Ising model on the garnet lattice, with J₁, J₂, J₄ and h

The infinite garnet lattice has sites (0,2,−3), (−1,0,−2), (3,0,−2), (0,−2,−1), (2,−3,0), (−2,−1,0), (2,1,0), (−2,3,0), (0,2,1), (−3,0,2), (1,0,2), (0,−2,3), repeated with periods (4,4,4), (4,−4,4) and (−4,4,4), with metric R² = x² + y² + z². Each site has a spin σ = ±1, and H = Σ J σᵢσⱼ − Σ h σᵢ, counting each pair once, with couplings labelled by symmetry class.

class | R² | example | pairs per site
1 | 6 | (2,1,0) to (0,2,1) | 2
2 | 14 | (−2,−1,0) to (0,2,1) | 4
4 | 20 | (−2,−1,0) to (2,1,0), ends share no class-1 neighbours | 2

Bound the ground-state energy per site, E₀, for (J₁, J₂, J₄, h) = (5, 2, 1, 1), (5, −2, 2, 1), (−3, −2, 1, 1) and (−6, 1, −1, 1).

With spatial averages M = ⟨σ⟩ and C = ⟨σᵢσⱼ⟩, the energy per site is E = 2J₁C₁ + 4J₂C₂ + 2J₄C₄ − hM. An inequality that holds in every state of a small cluster can be averaged over all the cluster's symmetry images. That makes it a linear constraint on these moments in any configuration, periodic or not. Below, a, b, c, … are the values on a cluster's sites, in order, and brackets give the classes of their pairs. Each step adds a constraint that the last optimum violates, and minimizes E again. The steps were picked from a wider search, with the final certificate known.

For (5, 2, 1, 1), E = −M + 10C₁ + 8C₂ + 2C₄. Term by term, E ≥ −21 at the moments (M, C₁, C₂, C₄) = (1, −1, −1, −1).
On the pair a (−2,−1,0), b (2,1,0) [in class 4], L₁ = ⟨(1−a)(1−b)⟩ = 1 − 2M + C₄ ≥ 0. It was −2 at the last optimum; now linear programming gives E ≥ −20 at (0, −1, −1, −1).
On the triangle a (−2,−1,0), b (0,2,1), c (1,0,2) [bc in class 1; ab, ac in 2], ⟨(a+b+c)²⟩ = 3 + 2C₁ + 4C₂ ≥ 1, as the sum is odd, so L₂ = 1 + C₁ + 2C₂ ≥ 0. It was −2; now E ≥ −12 at (0, −1, 0, −1).
On (2,1,0), (0,2,1), (1,0,2) [all pairs in class 1], (a+b+c)² ≥ 1 gives L₃ = 1 + 3C₁ ≥ 0. It was −2; now E ≥ −8 at (0, −1/3, −1/3, −1).
On (−2,−1,0), (2,1,0), (1,0,2) [bc in 1; ac in 2; ab in 4], (a+b+c)² ≥ 1 gives L₄ = 1 + C₁ + C₂ + C₄ ≥ 0. It was −2/3; now E ≥ −7 at (1/3, −1/3, −1/3, −1/3).
On the tetrahedron a (−1,0,−2), b (−2,−1,0), c (2,1,0), d (0,2,1) [ab, cd in 1; ac, ad, bd in 2; bc in 4], ⟨(a+b+c+d−1)²⟩ = 5 − 8M + 4C₁ + 6C₂ + 2C₄ ≥ 1, so L₅ = 2 − 4M + 2C₁ + 3C₂ + C₄ ≥ 0. It was −4/3; now E ≥ −20/3 at (0, −1/3, −1/3, −1/3).
On a (−1,0,−2), b (−2,−1,0), c (2,1,0), d (0,2,1), e (1,0,2) [ab, cd, ce, de in 1; ac, ad, bd, be in 2; ae, bc in 4], ⟨(a+b+c+d+e)²⟩ = 5 + 8C₁ + 8C₂ + 4C₄ ≥ 1, so L₆ = 1 + 2C₁ + 2C₂ + C₄ ≥ 0. It was −2/3; now E ≥ −11/2 at (1/6, −1/3, −1/3, 1/3).
On the octahedron a (−1,0,−2), b (0,−2,−1), c (−2,−1,0), d (2,1,0), e (0,2,1), f (1,0,2) [ab, ac, bc, de, df, ef in 1; ad, ae, bd, bf, ce, cf in 2; af, be, cd in 4], ⟨(a+b+c+d+e+f−1)²⟩ = 7 − 12M + 12C₁ + 12C₂ + 6C₄ ≥ 1, so L₇ = 1 − 2M + 2C₁ + 2C₂ + C₄ ≥ 0. It was −1/3; now E ≥ −16/3 at (0, −1/3, −1/3, 1/3).
The certificate is E + 16/3 = 2L₂ + (4/3)L₃ + (3/2)L₆ + (1/2)L₇, in which no term is negative. From above, a search of periodic cells suggests σ = −1 only where z ≡ 0, 1 mod 4 (12-site cell). Per cell 16 of 24, 32 of 48 and 8 of 24 pairs are antiparallel, which matches the optimum, so E₀ = −16/3.
Relative to the ordering energy (a uniformly random configuration’s energy minus this one’s), 16/3, the gap went 294%, 275%, 125%, 50%, 31%, 25%, 3.1%, 0, and dropping one constraint reopens it to 25% (L₂), 50% (L₃), 19% (L₆) or 3.1% (L₇). For general couplings the multipliers are 2J₂ − 2J₄ on L₂, (2J₁ − 2J₂ − 2J₄)/3 on L₃, (4J₄ − h)/2 on L₆ and h/2 on L₇. Varying h alone, the proof holds for 0 ≤ h ≤ 4. Above 4 the structure is beaten by σ = −1 only where z ≡ 1 mod 2 (12-site cell), with moments (1/3, −1/3, −1/3, 1).

For (5, −2, 2, 1), E = −M + 10C₁ − 8C₂ + 4C₄. With L₁ to L₇, E ≥ −46/3 at (0, −1/3, 1, −1).
On the sites of L₂, (b+c−a)² ≥ 1 gives L₈ = 1 + C₁ − 2C₂ ≥ 0. It was −4/3; now E ≥ −10 at (0, −1/3, 1/3, −1).
The certificate is E + 10 = (1/2)L₁ + 2L₃ + 4L₈ + (7/2)(1 + C₄). Take σ = −1 only where 3x + y ≡ 5, 6, 7 mod 8 (12-site cell). Per cell 16 of 24, 16 of 48 and 24 of 24 pairs are antiparallel, which matches the optimum, so E₀ = −10.
Relative to the ordering energy, 10, the gap went 53%, 0, and dropping one constraint reopens it to 53% (L₈). Dropping just L₁ or L₃ costs nothing. For general couplings the multipliers are h/2 on L₁, (2J₁ + 2J₂)/3 on L₃, −2J₂ on L₈ and (4J₄ − h)/2 on (1 + C₄). Varying h alone, the proof holds for 0 ≤ h ≤ 8. Above 8 the structure is beaten by σ = −1 only where 3x + z ≡ 5, 7 mod 8 (12-site cell), with moments (1/3, −1/3, 1/3, −1/3).

For (−3, −2, 1, 1), E = −M − 6C₁ − 8C₂ + 2C₄. With L₁ to L₈, E ≥ −16 at (0, 1, 1, −1).
On the sites of L₄, (a+b−c)² ≥ 1 gives L₉ = 1 − C₁ − C₂ + C₄ ≥ 0. It was −2; now E ≥ −13 at (1, 1, 1, 1).
The certificate is E + 13 = (1/2)L₁ + (3/2)L₉ + (9/2)(1 − C₁) + (13/2)(1 − C₂). Take σ = +1 everywhere. Per cell 0 of 24, 0 of 48 and 0 of 24 pairs are antiparallel, which matches the optimum, so E₀ = −13.
Relative to the ordering energy, 13, the gap went 23%, 0, and dropping one constraint reopens it to 23% (L₉). Dropping just L₁ costs nothing. As M = 1 − (1/2)L₁ + (1/2)L₉ − (1/2)(1 − C₁) − (1/2)(1 − C₂), and M ≤ 1 always, any configuration within ε of E₀ has 1 − ε ≤ M ≤ 1.

For (−6, 1, −1, 1), E = −M − 12C₁ + 4C₂ − 2C₄. With L₁ to L₉, E ≥ −37/2 at (1/2, 1, −1, 1).
On (−2,−1,0), (0,2,1) [in class 2], L₁₀ = ⟨(1−a)(1−b)⟩ = 1 − 2M + C₂ ≥ 0. It was −1; now E ≥ −18 at (0, 1, −1, 1).
On the sites of L₄, (a−b+c)² ≥ 1 gives L₁₁ = 1 − C₁ + C₂ − C₄ ≥ 0. It was −2; now E ≥ −14 at (0, 1, −1, −1).
The certificate is E + 14 = (1/2)L₁₀ + 2L₁₁ + 10(1 − C₁) + (3/2)(1 + C₂). Take σ = −1 only at (−1,0,−2), (0,−2,−1), (−2,−1,0), (2,5,0), (5,0,2), (0,2,5), with periods (4,4,4), (4,−4,4), (−4,4,4) (12-site cell). Per cell 0 of 24, 48 of 48 and 24 of 24 pairs are antiparallel, which matches the optimum, so E₀ = −14.
Relative to the ordering energy, 14, the gap went 32%, 29%, 0, and dropping one constraint reopens it to 29% (L₁₁). Dropping just L₁₀ costs nothing. As M = −(1/2)L₁₀ + (1/2)(1 + C₂), any configuration within ε of E₀ has −ε ≤ M ≤ (1/3)ε.

The searches whose results were kept took 0.8 s.